A stack of four layers of electrons

Fermions with the Coulomb interaction fill parallel planes, each with density 1/(πr_s²) and a neutralizing background in that plane, with no tunnelling. In Hartree units, we bound the ground-state energy per particle, ε, for d = 10, 20 and 40.

Layer | Height z | Charge | r_s | Flavours | Principal masses
1 | 0 | −1 | 15 | 2 | 2, 10
2 | d | −1 | 30 | 6 | 2
3 | 2d | −1 | 20 | 1 | 2, 10
4 | 4d | −1 | 20 | 6 | 1

Bounds on ε are rounded outwards (lower ones down, upper ones up). Gaps and the trial's gain come from the printed numbers.

A layer with ν flavours has kinetic energy at least t = 1/(ν m r_s²), and its Fermi sea has the exchange energy −8/(3π√ν r_s), with m the masses' geometric mean and exchange reduced by the ellipse. From above, each layer is independently a sea, a polarized sea or a crystal (a polarized determinant of Gaussians on a triangular lattice). Let x be its share of the particles.

Layer | Share x | t | Exchange | Best state | Kinetic | Potential
1 | 16/38 | 0.000497 | −0.0385 | crystal | 0.004370 | −0.069393
2 | 4/38 | 0.0000926 | −0.0116 | crystal | 0.002116 | −0.035020
3 | 9/38 | 0.000559 | −0.0408 | crystal | 0.002857 | −0.052531
4 | 9/38 | 0.000417 | −0.0173 | crystal | 0.005917 | −0.050649
So Σxt = 0.00045 and ε ≤ −0.0532.

From below (Onsager, Lieb–Narnhofer), smear each charge of layer i, and its background, over a ball of radius Rᵢ, and let zᵢⱼ be the layers' distances. By Newton's theorem that can only lower repulsion. The smeared energy is positive, once the self-energies 3x/(5R) are added. A sheet's potential is −2πn|z|, so unsmearing the backgrounds costs xᵢ⟨|zᵢⱼ + h − h′| − zᵢⱼ⟩/r_s,j² for each ordered pair of layers, h and h′ being heights in their balls. Within a layer that's 18xR/(35r_s²). For hollow shells 3/5 and 18/35 become 1/2 and 2/3.

d = 10 | 1 | 2 | 3 | 4
R | 14.8 | 15 | 16.7 | 19.6
R/r_s | 0.99 | 0.50 | 0.84 | 0.98
self-energy | 0.01707 | 0.00421 | 0.00851 | 0.00725
own background | 0.01424 | 0.00090 | 0.00509 | 0.00597
The overlap 1–2 (14.8 + 15 > 10) costs 0.00130, 2–3 (15 + 16.7 > 10) costs 0.00089, 3–4 (16.7 + 19.6 > 20) costs 0.00034 and 1–3 (14.8 + 16.7 > 20) costs 0.00020. The remaining overlap 2–4 costs less than 0.00001. So ε ≥ 0.00045 − 0.03704 − 0.02620 − 0.00274, which certifies −0.0656.

d = 20 | 1 | 2 | 3 | 4
R | 15.8 | 20.4 | 20.3 | 21.6
R/r_s | 1.1 | 0.68 | 1.0 | 1.1
self-energy | 0.01599 | 0.00310 | 0.00700 | 0.00658
own background | 0.01521 | 0.00123 | 0.00618 | 0.00658
The overlap 2–3 (20.4 + 20.3 > 20) costs 0.00030 and 1–2 (15.8 + 20.4 > 20) costs 0.00027. The remaining overlap 3–4 costs less than 0.00001. So ε ≥ 0.00045 − 0.03267 − 0.02920 − 0.00058, which certifies −0.0620.

d = 40 | 1 | 2 | 3 | 4
R | 16.2 | 31.1 | 21.5 | 21.6
R/r_s | 1.1 | 1.0 | 1.1 | 1.1
self-energy | 0.01559 | 0.00203 | 0.00661 | 0.00658
own background | 0.01559 | 0.00187 | 0.00655 | 0.00658
The overlap 2–3 (31.1 + 21.5 > 40) costs 0.00001. The remaining overlap 1–2 costs less than 0.00001. So ε ≥ 0.00045 − 0.03081 − 0.03059 − 0.00002, which certifies −0.0610.

ε ≥ | d = 10 | d = 20 | d = 40
equal shells | −0.0689 (R = 12.8) | −0.0652 (R = 14.6) | −0.0646 (R = 15.4)
unequal shells | −0.0683 | −0.0645 | −0.0634
unequal balls | −0.0656 | −0.0620 | −0.0610
best gap/0.0537, the trial's gain over Σxt | 23% | 16% | 15%